Anticommuting sets for an Ising–XXZ model on a graph of seven sites and ten bonds

Each site has a spin ½ with Pauli matrices X, Y, Z, and a string is a product of these. Enclose the lowest eigenvalue E₀ of
  (a) H = Z₁Z₂ + Z₁Z₃ + Z₁Z₄ + Z₂Z₃ + Z₂Z₄ + Z₃Z₄ + Z₄Z₅ + Z₄Z₆ + Z₅Z₆ + Z₆Z₇ + 3X₅X₆ + 3Y₅Y₆ + 3X₃X₄ + 3Y₃Y₄
  (b) H = −2Z₁Z₂ − 2Z₁Z₃ − 3Z₁Z₄ − 2Z₂Z₃ − 3Z₂Z₄ − 3Z₃Z₄ − 2Z₄Z₅ − 2Z₄Z₆ − 2Z₅Z₆ − 2Z₆Z₇ + 3X₁X₃ + 3Y₁Y₃ + X₄X₆ + Y₄Y₆

Bounds are rounded outwards (lower ones down, upper ones up). Percentages come from the rounded numbers as printed.

(a) Giving each term its own lowest eigenvalue, E₀ ≥ −22. These terms anticommute:
  Z₁Z₃ with X₃X₄, Y₃Y₄
  Z₁Z₄ with X₃X₄, Y₃Y₄
  Z₂Z₃ with X₃X₄, Y₃Y₄
  Z₂Z₄ with X₃X₄, Y₃Y₄
  Z₄Z₅ with X₅X₆, Y₅Y₆, X₃X₄, Y₃Y₄
  Z₄Z₆ with X₅X₆, Y₅Y₆, X₃X₄, Y₃Y₄
  Z₆Z₇ with X₅X₆, Y₅Y₆
A sum Σ aP of mutually anticommuting strings squares to Σ a², so it is at least −√(Σ a²). Splitting the terms into such groups,
  3X₃X₄ + Z₂Z₄ ≥ −√(9 + 1) = −√10
  3Y₃Y₄ + Z₄Z₅ ≥ −√(9 + 1) = −√10
  3X₅X₆ + Z₄Z₆ ≥ −√(9 + 1) = −√10
  3Y₅Y₆ + Z₆Z₇ ≥ −√(9 + 1) = −√10
  Z₁Z₂ + Z₁Z₃ + Z₂Z₃ + Z₁Z₄ + Z₃Z₄ + Z₅Z₆ ≥ −6 (term by term)
and E₀ ≥ −6 − 4√10 ≥ −18.6492.

Putting a = ⟨P⟩ gives Σ⟨P⟩² ≤ 1 on any such set. These inequalities can be added with weights, even where the sets overlap. The weighted sets
  2 × {Z₁Z₂}
  3 × {Z₂Z₃, X₃X₄}
  3 × {Z₁Z₄, X₃X₄}
  2 × {Z₃Z₄}
  3 × {Z₁Z₃, Y₃Y₄}
  3 × {Z₂Z₄, Y₃Y₄}
  4 × {Z₄Z₅, X₅X₆}
  2 × {Z₄Z₆, X₅X₆}
  2 × {Z₅Z₆}
  2 × {Z₄Z₆, Y₅Y₆}
  4 × {Z₆Z₇, Y₅Y₆}
add up to 2⟨Z₁Z₂⟩² + 3⟨Z₁Z₃⟩² + 3⟨Z₁Z₄⟩² + 3⟨Z₂Z₃⟩² + 3⟨Z₂Z₄⟩² + 2⟨Z₃Z₄⟩² + 4⟨Z₄Z₅⟩² + 4⟨Z₄Z₆⟩² + 2⟨Z₅Z₆⟩² + 4⟨Z₆Z₇⟩² + 6⟨X₅X₆⟩² + 6⟨Y₅Y₆⟩² + 6⟨X₃X₄⟩² + 6⟨Y₃Y₄⟩² ≤ 30. By Cauchy–Schwarz, with each squared coupling divided by its coefficient in that sum,
  ⟨H⟩² ≤ 30·(1/2 + 1/3 + 1/3 + 1/3 + 1/3 + 1/2 + 1/4 + 1/4 + 1/2 + 1/4 + 9/6 + 9/6 + 9/6 + 9/6) = 575/2,
so E₀ ≥ −5√46/2 ≥ −16.9559.

For an upper bound, take these blocks side by side (unnormalized, with Z = 1 on ↑):
  |↑↓⟩ on sites 1 and 2, with ⟨Z₁⟩ = 1, ⟨Z₂⟩ = ⟨Z₁Z₂⟩ = −1
  |↑↓⟩ − |↓↑⟩ on sites 3 and 4, with ⟨Z₃⟩ = ⟨Z₄⟩ = 0, ⟨X₃X₄⟩ = ⟨Y₃Y₄⟩ = ⟨Z₃Z₄⟩ = −1
  5|↑↓⟩ − 4|↓↑⟩ on sites 5 and 6, with ⟨Z₅⟩ = 9/41, ⟨Z₆⟩ = −9/41, ⟨X₅X₆⟩ = ⟨Y₅Y₆⟩ = −40/41, ⟨Z₅Z₆⟩ = −1
  |↑⟩ on site 7, with ⟨Z₇⟩ = 1
A term's mean is the product of its parts' means in the blocks. This gives ⟨H⟩ = −1 − 1 − 1 − 9/41 + 3·(−40/41) + 3·(−40/41) + 3·(−1) + 3·(−1) = −618/41 ≤ −15.0731.

Hence −16.9559 ≤ E₀ ≤ −15.0731, a gap of 12% of the trial energy's depth below the spectrum's mean (at 0). Numerically (uncertified) E₀ ≈ −15.0828, so the lower bound has over 99% of the slack.

(b) Term by term, E₀ ≥ −31. These terms anticommute:
  Z₁Z₂ with X₁X₃, Y₁Y₃
  Z₁Z₄ with X₁X₃, Y₁Y₃, X₄X₆, Y₄Y₆
  Z₂Z₃ with X₁X₃, Y₁Y₃
  Z₂Z₄ with X₄X₆, Y₄Y₆
  Z₃Z₄ with X₁X₃, Y₁Y₃, X₄X₆, Y₄Y₆
  Z₄Z₅ with X₄X₆, Y₄Y₆
  Z₅Z₆ with X₄X₆, Y₄Y₆
  Z₆Z₇ with X₄X₆, Y₄Y₆
Grouping the terms,
  3X₁X₃ − 3Z₁Z₄ ≥ −√(9 + 9) = −3√2
  3Y₁Y₃ − 3Z₃Z₄ ≥ −√(9 + 9) = −3√2
  −3Z₂Z₄ + X₄X₆ ≥ −√(9 + 1) = −√10
  Y₄Y₆ − 2Z₆Z₇ ≥ −√(1 + 4) = −√5
  −2Z₁Z₂ − 2Z₁Z₃ − 2Z₂Z₃ − 2Z₄Z₅ − 2Z₄Z₆ − 2Z₅Z₆ ≥ −12 (term by term)
and E₀ ≥ −12 − 6√2 − √5 − √10 ≥ −25.8837.

The weighted sets
  3 × {Z₁Z₂, X₁X₃}
  3 × {Z₁Z₃}
  3 × {Z₂Z₃, X₁X₃}
  5 × {Z₁Z₄, Y₁Y₃}
  2 × {Z₃Z₄, X₁X₃}
  3 × {Z₃Z₄, Y₁Y₃}
  4 × {Z₂Z₄, X₄X₆}
  2 × {Z₄Z₅, X₄X₆}
  3 × {Z₄Z₆}
  1 × {Z₄Z₅, Y₄Y₆}
  3 × {Z₅Z₆, Y₄Y₆}
  3 × {Z₆Z₇, Y₄Y₆}
add up to 3⟨Z₁Z₂⟩² + 3⟨Z₁Z₃⟩² + 5⟨Z₁Z₄⟩² + 3⟨Z₂Z₃⟩² + 4⟨Z₂Z₄⟩² + 5⟨Z₃Z₄⟩² + 3⟨Z₄Z₅⟩² + 3⟨Z₄Z₆⟩² + 3⟨Z₅Z₆⟩² + 3⟨Z₆Z₇⟩² + 8⟨X₁X₃⟩² + 8⟨Y₁Y₃⟩² + 6⟨X₄X₆⟩² + 7⟨Y₄Y₆⟩² ≤ 35. By Cauchy–Schwarz,
  ⟨H⟩² ≤ 35·(4/3 + 4/3 + 9/5 + 4/3 + 9/4 + 9/5 + 4/3 + 4/3 + 4/3 + 4/3 + 9/8 + 9/8 + 1/6 + 1/7) = 621,
so E₀ ≥ −3√69 ≥ −24.9199.

For an upper bound, take the uniform mixture with Z₁Z₂ = Z₂Z₄ = Z₃Z₄ = Z₄Z₅ = Z₅Z₆ = Z₆Z₇ = 1. Only products of the fixed strings have nonzero means, so ⟨Z₁Z₃⟩ = ⟨Z₁Z₄⟩ = ⟨Z₂Z₃⟩ = ⟨Z₄Z₆⟩ = 1, ⟨X₁X₃⟩ = ⟨Y₁Y₃⟩ = ⟨X₄X₆⟩ = ⟨Y₄Y₆⟩ = 0. This gives ⟨H⟩ = −2 − 2 − 3 − 2 − 3 − 3 − 2 − 2 − 2 − 2 = −23.

Hence −24.9199 ≤ E₀ ≤ −23, a gap of 8.3% of the trial energy's depth below the spectrum's mean (at 0). Numerically E₀ ≈ −23.0000, so the lower bound has all of the slack.